Weighted Anderson clusters for a spin-(1, ½) Heisenberg strip with two sites, one triangle and five squares per cell

Each cell n ∈ ℤ has spins aₙ and bₙ of lengths 1 and ½ (ħ = 1), and

H = Σₙ [aₙ·aₙ₊₁ + aₙ·bₙ₊₁ + bₙ·aₙ₊₂ + aₙ·aₙ₊₂ + bₙ·bₙ₊₂].

Bound the ground-state energy per cell, e, by sharing each coupling among its copies in a finite cluster, equally and then optimally.

Gaps come from the printed, rounded bounds.

If the translates of K add up to H, then e is at least K's lowest level. All bounds are verified and rounded outwards. On the consecutive sites a₁, b₁, a₂, b₂, a₃, b₃ (written a₁…b₃), equal shares give

K = (1/2) (a₁·a₂ + a₂·a₃ + a₁·b₂ + a₂·b₃) + b₁·a₃ + a₁·a₃ + b₁·b₃.

The sectors of K begin at −3.770 for total spin ½ (13 multiplets), −3.198 for 3/2 (17), −1.988 for 5/2 (12), 0.138 for 7/2 (5) and 3.25 for 9/2 (1). So e ≥ −3.770.

On a₁…b₄, equal shares give

K = (1/3) (a₁·a₂ + a₂·a₃ + a₃·a₄ + a₁·b₂ + a₂·b₃ + a₃·b₄) + (1/2) (b₁·a₃ + b₂·a₄ + a₁·a₃ + a₂·a₄ + b₁·b₃ + b₂·b₄).

The lowest sectors of K begin at −3.538 for total spin 0 (30 multiplets), −3.462 for 1 (72), −2.844 for 2 (76) and −1.894 for 3 (52). So e ≥ −3.538.

The lowest multiplet has ⟨a₁·a₂⟩ = −1.24, ⟨a₂·a₃⟩ = 0.78 and ⟨a₃·a₄⟩ = −0.96; ⟨a₁·b₂⟩ = −0.62, ⟨a₂·b₃⟩ = 0.01 and ⟨a₃·b₄⟩ = −0.76; ⟨b₁·a₃⟩ = −0.35 and ⟨b₂·a₄⟩ = −0.65; ⟨a₁·a₃⟩ = −1.47 and ⟨a₂·a₄⟩ = −1.65; ⟨b₁·b₃⟩ = −0.68 and ⟨b₂·b₄⟩ = −0.41. To first order, moving part of a positive coupling to a copy with a higher mean raises the level, though the joint optimum need not follow this for every copy. Optimizing and rounding gives

K = 0.25 a₁·a₂ + 0.55 a₂·a₃ + 0.2 a₃·a₄ + 0.5 a₁·b₂ + 0.1 a₂·b₃ + 0.4 a₃·b₄ + 0.35 b₁·a₃ + 0.65 b₂·a₄ + 0.55 a₁·a₃ + 0.45 a₂·a₄ + 0.2 b₁·b₃ + 0.8 b₂·b₄.

The lowest sectors of K begin at −3.346 for total spin 0, −3.3492 for 1, −3.145 for 2 and −2.504 for 3. So e ≥ −3.350. This cluster's −3.345 in the table below uses the shares before rounding.

Matrix-product states of bond dimension χ give e ≤ −2.315 (χ = 2), −2.528 (χ = 4), −2.646 (χ = 8), −2.741 (χ = 16), −2.798 (χ = 32) and −2.811 (χ = 48). For 7 of the 11 clusters tried, picked by their results, the table has the lower bound with equal shares, that level's total spin, and the bound with optimized shares. A gap is the distance to −2.811 as a fraction of |e| ≈ 2.811.

cluster | spins | states | equal shares | total spin | gap | optimized | gap | time
a₁…b₃ | 6 | 216 | −3.770 | ½ | 34% | −3.759 | 34% | 0.02 s
a₁…a₄ | 7 | 648 | −3.561 | ½ | 27% | −3.551 | 26% | 0.05 s
a₁…b₄ | 8 | 1296 | −3.538 | 0 | 26% | −3.345 | 19% | 0.1 s
b₁…b₅ | 9 | 2592 | −3.449 | ½ | 23% | −3.234 | 15% | 0.1 s
a₁…a₅ | 9 | 3888 | −3.285 | 1 | 17% | −3.124 | 11% | 0.2 s
a₁…b₅ | 10 | 7776 | −3.203 | ½ | 14% | −3.061 | 8.9% | 0.5 s
b₁…b₆ | 11 | 15552 | −3.203 | 1 | 14% | −3.040 | 8.1% | 2 s

So −3.040 ≤ e ≤ −2.811. The lower bound comes from the row b₁…b₆, by a separate certificate that is not printed. Optimized, a₁…a₅ already beats the −3.203 of eleven spins with equal shares.

On b₁…b₆, the rounded shares below, listed from left to right, prove e ≥ −3.041. This cluster's −3.040 in the table above uses the shares before rounding. At the optimum, some state of the lowest level gives all copies of a term one mean. The means are uncertified.

term | copies' means at equal shares | new shares | common mean at the optimum | trial state
aₙ·aₙ₊₁ | −0.85, −0.07, −0.07, −0.85 | 0.18, 0.32, 0.32, 0.18 | −0.358 | −0.386
aₙ·bₙ₊₁ | −0.70, −0.50, −0.63, −0.77 | 0.24, 0.28, 0.36, 0.12 | −0.627 | −0.602
bₙ·aₙ₊₂ | −0.77, −0.63, −0.50, −0.70 | 0.12, 0.36, 0.28, 0.24 | −0.627 | −0.602
aₙ·aₙ₊₂ | −1.04, −1.36, −1.04 | 0.41, 0.18, 0.41 | −1.138 | −0.968
bₙ·bₙ₊₂ | −0.31, −0.28, −0.28, −0.31 | 0.21, 0.29, 0.29, 0.21 | −0.290 | −0.253

Periodic rings have the uncertified energies per cell −1.9058 for 5 cells (above [−3.040, −2.811]) and −2.8671 for 6 (inside).